Raising a lower bound with batches of operators: 6 electrons in 6 orbitals of V(O)H₂⁺ with its V–O bond stretched to 3.35 Å

V(O)H₂⁺, trigonal planar at the metal, with its V–O bond stretched from 1.59 to 3.35 Å. It lies in the yz plane. Bond lengths in Å: V–H4 1.68. We keep 6 electrons in 6 localized RHF/def2-SVP orbitals, and freeze the other 26. Filled in the mean field: 1 = σ(V–H4), 2 = py(O), 3 = πx(V–O). Empty: 4 = πx*(V–O), 5 = dxy(V), 6 = σ*(V–H4).

Let a_p and b_p remove an up and a down electron from orbital p, and E_pq = a_p†a_q + b_p†b_q. Then H = Σ h_pq E_pq + ½ Σ (pq|rs) (E_pq E_rs − δ_qr E_ps) is defined by these rounded integrals, with h_pq = h_qp and (pq|rs) = (qp|rs) = (rs|pq). Any others are set to zero. That can drop small repulsion integrals, apart from their mean field, which we add to h. With that and the rounding, this H is only a model of the active space. Energies are in millihartree.
h11 = −2026, h22 = −2804, h33 = −2408, h44 = −2374, h55 = −1973, h66 = −1662, h12 = −2, h16 = −37, h26 = 11, h34 = 374, h35 = −12, h45 = −13
(11|11) = 477, (11|22) = 165, (11|33) = 261, (11|44) = 279, (11|55) = 386, (11|66) = 400, (22|22) = 820, (22|33) = 456, (22|44) = 424, (22|55) = 154, (22|66) = 160, (33|33) = 447, (33|44) = 447, (33|55) = 376, (33|66) = 287, (44|44) = 453, (44|55) = 414, (44|66) = 309, (55|55) = 685, (55|66) = 440, (66|66) = 408
(12|12) = 2, (13|13) = 4, (14|14) = 5, (15|15) = 10, (16|16) = 115, (23|23) = 21, (24|24) = 19, (34|34) = 288, (35|35) = 12, (36|36) = 6, (45|45) = 14, (46|46) = 7, (56|56) = 12
(11|16) = −66, (11|34) = 106, (11|35) = 6, (11|45) = 8, (22|12) = 2, (22|26) = −6, (22|34) = −281, (33|16) = 53, (33|26) = −2, (33|34) = −42, (44|16) = 61, (44|26) = −2, (44|34) = −4, (55|16) = 109, (55|26) = 2, (55|34) = 240, (66|16) = 2, (66|34) = 138, (66|35) = 6, (66|45) = 6
(13|14) = 2, (13|36) = 3, (13|46) = 5, (14|15) = 2, (14|36) = 5, (14|46) = 4, (15|56) = 8, (16|34) = 56, (23|24) = −20, (26|34) = 3, (35|45) = 13, (36|46) = 6

E₀ is the lowest energy of this finite-basis H for 6 electrons with total spin 0. ⟨H⟩ is linear in the moments γ_pq = ⟨E_pq⟩ and Γ(pq|rs) = ⟨E_pq E_rs⟩ − δ_qr γ_ps, the spin-free one- and two-electron reduced density matrices (RDMs). As H is real, we can take the state to be real, with γ_pq = γ_qp and Γ(pq|rs) = Γ(rs|pq) = Γ(qp|sr). Minimizing ⟨H⟩ over all values of the moments that meet a chosen set of necessary conditions is a semidefinite program, and gives a lower bound (the variational 2-RDM method, or bootstrap).

Our operators are the excitations E_pq, the triplet excitations M_pq = √6 b_p†a_q, the singlet pairs S_pq = b_q a_p + b_p a_q, the triplet pairs T_pq = √6 a_q a_p, the hole pairs S† and T†, and c_p = √2 a_p and c†. The square roots only clear fractions. Averaging a state over all directions of its spin leaves γ and Γ unchanged, so we always do so, for trial states too. Then γ and Γ determine the averages of our operators' products.

The N-representability conditions that we impose are:
- Sum rules, two for the number of electrons and one for the total spin: Σ γ_pp = 6, Σ_r Γ(pq|rr) = 5γ_pq and Σ_r Γ(pr|rq) = −γ_pq.
- Box bounds: 0 ≤ γ_pp ≤ 2, 0 ≤ Γ(pp|qq) ≤ 4, and any other γ is within ±1 and Γ within ±2.
- ⟨A†A⟩ ≥ 0 for each single operator A above.
- The square O†O has ⟨O†O⟩ ≥ 0 for every real combination O of the operators in a chosen basis, so that their moment matrix ⟨A†B⟩ is positive semidefinite. It has a block for each type of operator, and the constant 1 counts as type E. Complete blocks give the P (S, T), Q (S†, T†) and G (E, M) conditions.

This H is small enough to diagonalize, so we do that first. To make a trial state, we take the main kets of the exact lowest state, and optimize and round their amplitudes. This trial state, which we don't normalize, gives an upper bound. In its kets, pq creates the singlet pair a_p†b_q† + a_q†b_p†, and pp creates a_p†b_p†.
ψ = 100|11 24 33⟩ + 92|11 23 44⟩ − 15|24 33 66⟩ − 14|23 44 66⟩ − 3|13 26 44⟩ − 3|14 26 33⟩
Its energy is U ≈ −9557.069. The orbitals hold 1.95, 1.00, 1.54, 1.46, 0.00 and 0.05 electrons. By the gap we mean U minus the lower bound, and by a gain or loss a rise or fall of the lower bound. We also solve with complete blocks beforehand, and use that bound and E₀ to judge our progress and decide when to stop.

We start with these operators in the basis:
Complete blocks: E, S†, T†
The bound is then −9568.24.

For a large molecule, one solve for each operator is too slow, so here we add batches of up to 6. A candidate is an operator or small group that would give its block a negative eigenvalue at the minimizer, and its square is that of the lowest eigenvector. In each round we shortlist up to 80 candidates, by cheap estimates that use ψ. Choices are made before rounding, and ties or very near ties are broken arbitrarily. Gains, losses and computed bounds follow from the rounded gaps, so a very small gain or loss shows as zero. Moments, matrix entries, weights and other diagnostics are each rounded from unrounded values, so they can disagree in the last digits, or show as zero when small. Numbers are computed in floating point unless they are called proved. Proved bounds are rounded outwards, and the windows between them come from the printed numbers. By the minimizer we mean the optimal moments, taken near their analytic centre if they aren't unique.

If a square averages to −v at the minimizer, forcing it up to zero should raise the bound by about kv²/2, where k is its stiffness. A new operator often gains more than that, since it allows other squares too. One extra solve gives the stiffness of every square: 1/k = gᵀ(∇²Φ)⁻¹g, where g is the gradient of that average with respect to the independent moments, and Φ = −μ Σ log det is the interior-point solver's barrier, summed over the blocks and scalar inequalities, at the central path's point with μ = gap/200.

Candidates can overlap, if they push the minimizer the same way. With C_ij = g_iᵀ(∇²Φ)⁻¹g_j, the overlap of two is C_ij/√(C_ii C_jj), and a batch's joint estimate is the maximum of w·v − wᵀCw/2 over weights w ≥ 0. We fill batches in several ways: by violation per operator, by estimate per operator, by whatever adds most to the joint estimate per operator, and by estimate within each of the two most promising blocks, if that gives a full batch that is new. To offset the factors √6, we divide the violations in blocks M, T and T† by 3 before comparing them. We then solve again for each batch and keep the best. The gains of single candidates and pairs are shown only for comparison, and the pairs are mostly those with the lowest and highest overlaps.

The dual solution is a certificate: it writes ⟨H⟩ as the bound plus nonnegative terms, such as weighted squares. A term's slack is its value in ψ, so the slacks add up to the gap and show where the bound, or ψ, falls short. In a tight certificate, an operator's square can therefore have a large weight only if the operator nearly annihilates ψ. A certificate's split into squares isn't unique, so squares that we quote in different places can come from different splits.

Round 1. The gap is 11.17.
Terms with most slack, taking at most one from each block: the square of E45 + 0.94 E35 + 0.43 E54 − 0.57 + … with weight 14 has 4.7; the square of S11† − 0.64 S16† + 0.27 S34† + 0.2 S66† + … with weight 33 has 1.5.
The candidates in any of the batches:
add | lowest eigenvector of the enlarged matrix | eigenvalue −v | eigenvector's square in ψ | k | kv²/2 | gain
M16, M61 | M16 − 0.2 M61 | −0.10 | 0.008 | 280 | 1.4 | 1.50
M35, M45, M53, M54 | 0.7 M35 + 0.7 M45 − 0.3 M54 − 0.3 M53 | −0.35 | 0.44 | 14 | 0.86 | 1.25
S11, S66 | S66 + 0.2 S11 | −0.12 | 0.002 | 330 | 2.4 | 1.50
S33, S34, S44, S55 | 0.7 S55 + 0.6 S34 + 0.4 S44 + 0.3 S33 | −0.71 | 0.009 | 29 | 7.3 | 6.19
Some pairs of them:
one | other | overlap | gain from both
M16, M61 | M35, M45, M53, M54 | 0.10 | 2.62
M16, M61 | S11, S66 | 0.65 | 1.67
M35, M45, M53, M54 | S33, S34, S44, S55 | 0.85 | 6.33
The batches:
filled by | candidates | sum of estimates | joint estimate | gain
most violated | S33, S34, S44, S55; S11, S66 | 9.7 | 8.8 | 8.35
highest estimates | S33, S34, S44, S55; S11, S66 | 9.7 | 8.8 | 8.35
best joint estimate | S33, S34, S44, S55; S11, S66 | 9.7 | 8.8 | 8.35
block M only | M16, M61; M35, M45, M53, M54 | 2.26 | 1.9 | 2.62
We keep S11, S33, S34, S44, S55 and S66. To see why S66 and S11 go together, note that S66|24 33 66⟩ = S11|11 24 33⟩. These kets have amplitudes −15 and 100 in ψ, so they cancel in S66 + 0.15 S11. Its square averages to 0.00001 in ψ, against 0.089 for S66 alone. The new certificate has S11 in the square of S66 + 0.35 S55 + 0.29 S34 + 0.17 S11 + …, with weight 11, and its cross terms with S11 supply 2.2 of the coefficient 4 of Γ(13|14) in ⟨H⟩.

Round 2. The gap is 2.823.
Slack in each block or other part of the certificate, leaving out any that rounds to zero: single operators 0.26, E 1.46, S 0.04, S† 1.06.
Terms with most slack: the square of S12† − 0.13 S26† + 0.07 S22† + … with weight 29 has 0.8; the square of E14 + 0.96 E13 + 0.39 E46 + 0.36 E36 + … with weight 13 has 0.8.
The candidates in any of the batches:
add | eigenvector | −v | in ψ | k | kv²/2 | gain
M11, M35 | 0.7 M11 − 0.7 M35 | −0.010 | 0.0029 | 100 | 0.005 | 0.010
M11, M66 | 0.7 M11 + 0.7 M66 | −0.0025 | 0.0057 | 890 | 0.003 | 0.014
M16, M61 | M16 − 0.2 M61 | −0.0020 | 0.0040 | 1200 | 0.002 | 0.005
M26, M66 | 0.7 M26 + 0.7 M66 | −0.018 | 0.036 | 41 | 0.007 | 0.009
M33, M66 | M66 − 0.04 M33 | −0.0014 | 0.0077 | 7500 | 0.007 | 0.006
M35, M45 | 0.9 M35 − 0.4 M45 | −0.010 | 0 | 53 | 0.003 | 0.021
S12 | 0.9 S66 + 0.2 S34 + 0.2 S55 − 0.003 S12 + … | −0.000011 | 0.0013 | 50000 | <0.001 | 0.000
S16 | 0.7 S16 + 0.7 S55 + 0.1 S34 + 0.06 S44 + … | −0.035 | 0.0021 | 280 | 0.17 | 0.225
S22 | S66 + 0.2 S11 + 0.1 S34 − 0.009 S22 + … | −0.000089 | 0.00075 | 22000 | <0.001 | 0.000
S26 | 0.7 S66 + 0.5 S55 + 0.3 S34 − 0.2 S26 + … | −0.0035 | 0.0035 | 92 | 0.001 | 0.006
S35 | 0.7 S55 + 0.5 S35 − 0.4 S66 + 0.3 S34 + … | −0.0057 | 0.00073 | 39 | 0.001 | 0.003
S45 | 0.7 S45 − 0.6 S55 + 0.2 S66 − 0.04 S34 + … | −0.021 | 0.0006 | 32 | 0.007 | 0.007
Some pairs of them:
one | other | overlap | gain from both
M11, M35 | S35 | −0.17 | 0.012
M11, M66 | M16, M61 | 0.89 | 0.031
M26, M66 | S22 | −0.02 | 0.010
S35 | S45 | 0.70 | 0.094
The batches:
filled by | candidates | sum of estimates | joint estimate | gain
most violated | S16; S45; S35; S26; M26, M66 | 0.186 | 0.18 | 0.315
highest estimates | S16; S45; M33, M66; M11, M35 | 0.189 | 0.18 | 0.257
best joint estimate | S16; M11, M66; S45; M35, M45 | 0.183 | 0.20 | 0.328
block S only | S16; S45; S35; S26; S22; S12 | 0.179 | 0.18 | 0.312
block M only | M33, M66; M11, M35; M16, M61 | 0.014 | 0.012 | 0.060
We keep M11, M35, M45, M66, S16 and S45.

Round 3. The gap is 2.495.
The candidates in any of the batches:
add | eigenvector | −v | in ψ | k | kv²/2 | gain
M16, M34, M61 | 0.8 M16 + 0.4 M35 − 0.3 M45 − 0.1 M61 + … | −0.023 | 0.0048 | 28 | 0.007 | 0.196
M16, M43, M44, M61 | 0.9 M16 + 0.4 M35 − 0.3 M45 − 0.1 M61 + … | −0.030 | 0.0080 | 32 | 0.014 | 0.431
M33 | 0.8 M66 + 0.4 M11 + 0.3 M45 − 0.015 M33 + … | −0.00023 | 0.0053 | 6700 | <0.001 | 0.001
M34 | 0.6 M35 + 0.6 M11 − 0.5 M45 + 0.005 M34 + … | −0.000040 | 0.0023 | 4200 | <0.001 | 0.000
M55 | 0.7 M55 − 0.6 M11 + 0.3 M35 + 0.1 M66 + … | −0.0034 | 0.0022 | 120 | 0.001 | 0.013
S15, S25 | 0.8 S15 + 0.6 S25 | −0.0068 | 0 | 41 | 0.001 | 0.001
S15, S25, S56 | 0.7 S15 + 0.6 S25 + 0.3 S56 | −0.0076 | 0 | 57 | 0.002 | 0.005
S22 | S66 + 0.2 S11 + 0.1 S45 − 0.014 S22 + … | −0.00013 | 0.00055 | 14000 | <0.001 | 0.001
S26 | 0.9 S45 − 0.3 S16 − 0.3 S66 + 0.2 S26 + … | −0.0023 | 0.0013 | 33 | <0.001 | 0.001
S35 | 0.7 S45 + 0.7 S35 − 0.3 S55 + 0.08 S16 + … | −0.0048 | 0.00004 | 500 | 0.006 | 0.037
Some pairs of them:
one | other | overlap | gain from both
M16, M34, M61 | M55 | −0.02 | 0.209
M33 | M34 | 0.14 | 0.002
M34 | S35 | −0.11 | 0.039
M55 | S35 | 0.50 | 0.046
The batches:
filled by | candidates | sum of estimates | joint estimate | gain
most violated | S35; S15, S25; M16, M34, M61 | 0.014 | 0.014 | 0.247
highest estimates | S35; M16, M43, M44, M61; M55 | 0.021 | 0.020 | 0.519
best joint estimate | S35; M16, M43, M44, M61; M34 | 0.020 | 0.020 | 1.238
block M only | M16, M43, M44, M61; M55; M33 | 0.015 | 0.015 | 0.472
block S only | S35; S15, S25, S56; S22; S26 | 0.008 | 0.008 | 0.042
We keep M16, M34, M43, M44, M61 and S35. Note that M16|24 33 66⟩ = −M61|11 24 33⟩. These kets have amplitudes −15 and 100 in ψ, so they cancel in M16 − 0.15 M61. Its square averages to 0.0029 in ψ, against 0.14 for M16 alone. The new certificate has M61 in the square of M16 + 0.26 M66 + 0.24 M11 − 0.15 M61 + …, with weight 85, and its cross terms with M61 supply 78 of the coefficient 115 of Γ(16|16) in ⟨H⟩.

Round 4. The gap is 1.257.
The candidates in any of the batches:
add | eigenvector | −v | in ψ | k | kv²/2 | gain
M15, M25 | 0.8 M25 − 0.6 M15 | −0.014 | 0 | 25 | 0.002 | 0.002
M22 | 0.7 M16 + 0.5 M44 + 0.3 M22 − 0.3 M34 + … | −0.052 | 0.0051 | 140 | 0.19 | 0.278
M25, M46 | 0.8 M25 − 0.5 M46 | −0.020 | 0.011 | 2.0 | <0.001 | 0.001
M26 | 0.7 M66 + 0.6 M26 − 0.3 M45 + 0.3 M11 + … | −0.013 | 0.027 | 6.7 | 0.001 | 0.003
M33 | 0.6 M16 − 0.4 M33 − 0.4 M34 + 0.3 M43 + … | −0.083 | 0.0095 | 82 | 0.28 | 0.273
M55 | 0.6 M16 + 0.5 M11 − 0.4 M66 − 0.4 M55 + … | −0.0016 | 0.0032 | 890 | 0.001 | 0.015
M62 | 0.8 M16 + 0.6 M66 + 0.1 M35 + 0.018 M62 + … | −0.0011 | 0.0030 | 3600 | 0.002 | 0.006
S12 | 0.8 S66 + 0.4 S34 − 0.2 S16 − 0.023 S12 + … | −0.00067 | 0.00056 | 3500 | 0.001 | 0.004
S13, S14, S36, S46 | 0.9 S36 + 0.3 S46 + 0.09 S13 + 0.07 S14 | −0.015 | 0.034 | 230 | 0.026 | 0.025
S26 | 0.6 S45 + 0.5 S35 − 0.4 S66 + 0.4 S26 + … | −0.0082 | 0.0032 | 16 | 0.001 | 0.004
Some pairs of them:
one | other | overlap | gain from both
M22 | M33 | 0.86 | 0.294
M22 | S13, S14, S36, S46 | −0.19 | 0.299
M25, M46 | S26 | 0.88 | 0.004
The batches:
filled by | candidates | sum of estimates | joint estimate | gain
most violated | M33; M22; S26; M26; M25, M46 | 0.472 | 0.29 | 0.316
highest estimates | M33; M22; S13, S14, S36, S46 | 0.496 | 0.29 | 0.313
best joint estimate | M33; M62; S13, S14, S36, S46 | 0.308 | 0.29 | 0.300
block M only | M33; M22; M62; M15, M25; M55 | 0.475 | 0.29 | 0.302
block S only | S13, S14, S36, S46; S12; S26 | 0.028 | 0.025 | 0.032
We keep M22, M25, M26, M33, M46 and S26. The sum M22 + M33 + M44 is √6 times the spin-lowering operator of py(O), πx(V–O) and πx*(V–O) together, whose spins largely cancel: its square averages to 0.011 in ψ, against 3.0 for M22 alone. The new certificate has M22 in the square of M16 + 0.4 M11 + 0.35 M66 + 0.13 M22 + 0.12 M33 + 0.09 M44 + …, with weight 42.

With 24 operators added, the bound is −9558.010 and the gap is 0.941. We stop here, because little is left to gain in this way.

Gains from completing one block: M → 0.059; S → 0.040; T → 0.016.
Completing every block, which gives all of P, Q and G, would leave a gap of 0.858. Adding the T1 and T2 conditions as well, ⟨O†O + OO†⟩ ≥ 0 for every cubic O, would leave 0.221.

The sum-of-squares certificate for the conditions that we chose, rounded to rational numbers and verified in exact arithmetic, proves E₀ ≥ −9558.010. These are some of its main squares:
weight | operator | slack
484 | E55 + 0.85 E66 + 0.79 E11 − 2.66 + … | 0.14
91 | M16 + 0.38 M66 + 0.21 M11 − 0.15 M61 + … | 0.23
65 | E11 + 0.98 E66 − 0.34 E16 − 1.75 + … | 0.01
61 | S16† − 0.74 S11† − 0.11 S66† + … | 0.15
29 | S55 + 0.22 S34 + 0.12 S44 + 0.12 S66 + … | 0.11
23 | S23† − 0.92 S24† + … | 0.001
The sum E11 + E66 counts the electrons in σ(V–H4) and σ*(V–H4) together, and that number fluctuates much less than its parts: its variance is 0 in ψ, against 0.089 for E66 alone.

With the trial state, we have proved −9558.010 ≤ E₀ ≤ −9557.068, a window of 0.942. Our earlier diagonalization gave E₀ ≈ −9557.289, so the lower bound is off by 0.721 and the upper by 0.221.